Critical couplings of the well e^(−r)/(1 + r) in two dimensions, from Birman–Schwinger traces

In the continuum in two dimensions, H = −∇² − g v(r) (ħ = 1, mass ½), with v(r) = e^(−r)/(1 + r). Bound states with |m| = 1 appear at couplings g₁ < g₂ < …. Bound the first two from the sums Tₙ = Σⱼ gⱼ⁻ⁿ, then repeat for |m| = 2 and for |m| = 3.

Bounds are rounded outwards (lower ones down, upper ones up). Percentages come from the printed numbers.

At zero energy the radial function is r f, with f″ + 3f′/r = −g v f and f(0) = 1. It decays when the Jost function D(g) = f(∞) vanishes. Expanding f = Σ(−g)ⁿfₙ gives f₀ = 1 and fₙ₊₁(r) = ∫₀^r s v(s) [1 − (s/r)²] fₙ(s) ds/2, and these nested integrals were enclosed with piecewise Taylor polynomials in 0.3 s. With D = Σ(−g)ⁿdₙ:

d₁ = ∫ r v dr/2 ≈ 0.2018263
d₂ ≈ 0.01424961, d₃ ≈ 0.0005122535, d₄ ≈ 0.00001113626, d₅ ≈ 1.619839×10⁻⁷, d₆ ≈ 1.685702×10⁻⁹

Decimals are shown rounded, and later steps use unrounded values. D is the determinant Π(1 − g/gⱼ) of a positive kernel, so T₁ = d₁, T₂ = d₁T₁ − 2d₂, and so on by Newton's identities:

T₂ ≈ 0.040733863 − 0.028499228 ≈ 0.012234635
T₃ ≈ 0.00246927138 − 0.00287594712 + 0.00153676058 ≈ 0.0011300848
T₄ ≈ 0.000228080863 − 0.000174338827 + 0.000103386244 − 0.000044545031 ≈ 0.00011258325
T₅ ≈ 0.000011448554, T₆ ≈ 1.1715720×10⁻⁶

Positivity means Tₙ^(−1/n) < g₁ < Tₙ₋₁/Tₙ. By Bonferroni's inequalities, the first zero of D cut off at order n is a lower bound for odd n and an upper one for even n. A validated node count gives 9.74204 < g₁ < 9.74205, and brackets give each printed bound's relative error, from the middle of that interval.

n | Tₙ^(−1/n) | Tₙ₋₁/Tₙ | zero at order n
1 | 4.95 (49%) | none | 4.95 (49%)
2 | 9.04 (7.2%) | 16.50 (69%) | none
3 | 9.60 (1.5%) | 10.83 (11%) | 8.49 (13%)
4 | 9.708 (0.35%) | 10.04 (3.1%) | 10.24 (5.1%)
5 | 9.7330 (0.093%) | 9.834 (0.94%) | 9.705 (0.38%)
6 | 9.7395 (0.026%) | 9.772 (0.31%) | 9.7450 (0.030%)

Four traces also define a 2×2 Ritz problem, (T₁ − gT₂)(T₃ − gT₄) = (T₂ − gT₃)², or g² − 88.67425g + 781.4199 = 0. Its roots G₁ ≈ 9.9226 and G₂ ≈ 78.752 give g₁ ≤ 9.93, 1.6 times closer than T₃/T₄, and g₂ ≤ 78.8. Taking G₂⁻⁴ ≈ 2.60×10⁻⁸ out of T₄ raises that trace's bound from 9.70803 to g₁ ≥ 9.70860, which removes 1.7% of its error. Taking G₁⁻² ≈ 0.010157 out of T₂ gives g₂ ≥ 21.9, which is 24% below the node count's g₂ ≈ 28.730.

For |m| = 2, the kernel is [1 − (s/r)⁴]/4:
d₁ = ∫ r v dr/4 ≈ 0.1009132
d₂ ≈ 0.004246704, d₃ ≈ 0.0001016459, d₄ ≈ 1.585800×10⁻⁶
T₂ ≈ 0.0101834657 − 0.0084934073 ≈ 0.001690058
T₃ ≈ 0.000170549137 − 0.000428548283 + 0.000304937647 ≈ 0.00004693850
T₄ ≈ 4.736712×10⁻⁶ − 7.177177×10⁻⁶ + 0.000010257407 − 6.343199×10⁻⁶ ≈ 1.473743×10⁻⁶
Then g² − 241.3703g + 6540.831 = 0, so 28.70 ≤ g₁ ≤ 31.2 and, from T₃, 41.7 ≤ g₂ ≤ 211.

For |m| = 3, the kernel is [1 − (s/r)⁶]/6:
d₁ = ∫ r v dr/6 ≈ 0.06727544
d₂ ≈ 0.002006441, d₃ ≈ 0.00003570957, d₄ ≈ 4.303456×10⁻⁷
T₂ ≈ 0.0045259848 − 0.0040128826 ≈ 0.0005131022
T₃ ≈ 0.0000345191768 − 0.0001349842193 + 0.0001071287075 ≈ 6.663665×10⁻⁶
T₄ ≈ 4.4830099×10⁻⁷ − 1.02950946×10⁻⁶ + 2.40237697×10⁻⁶ − 1.72138233×10⁻⁶ ≈ 9.978617×10⁻⁸
Then g² − 484.6943g + 27225.60 = 0, so 56.2 ≤ g₁ ≤ 64.9 and, from T₃, 69.3 ≤ g₂ ≤ 420.

In these two cases node counts give g₁ ≈ 29.251 and 58.640, and g₂ ≈ 57.260 and 95.673, so g₂/g₁ goes from 2.95 to 1.96 and 1.63. Bargmann's 1/T₁ now falls short of g₁ by 66% and 75%, and T₂^(−1/2) by 17% and 25%. These intervals don't order the second |m| = 1 level and the first |m| = 3 level, which the node count puts at g ≈ 28.730 and 58.640.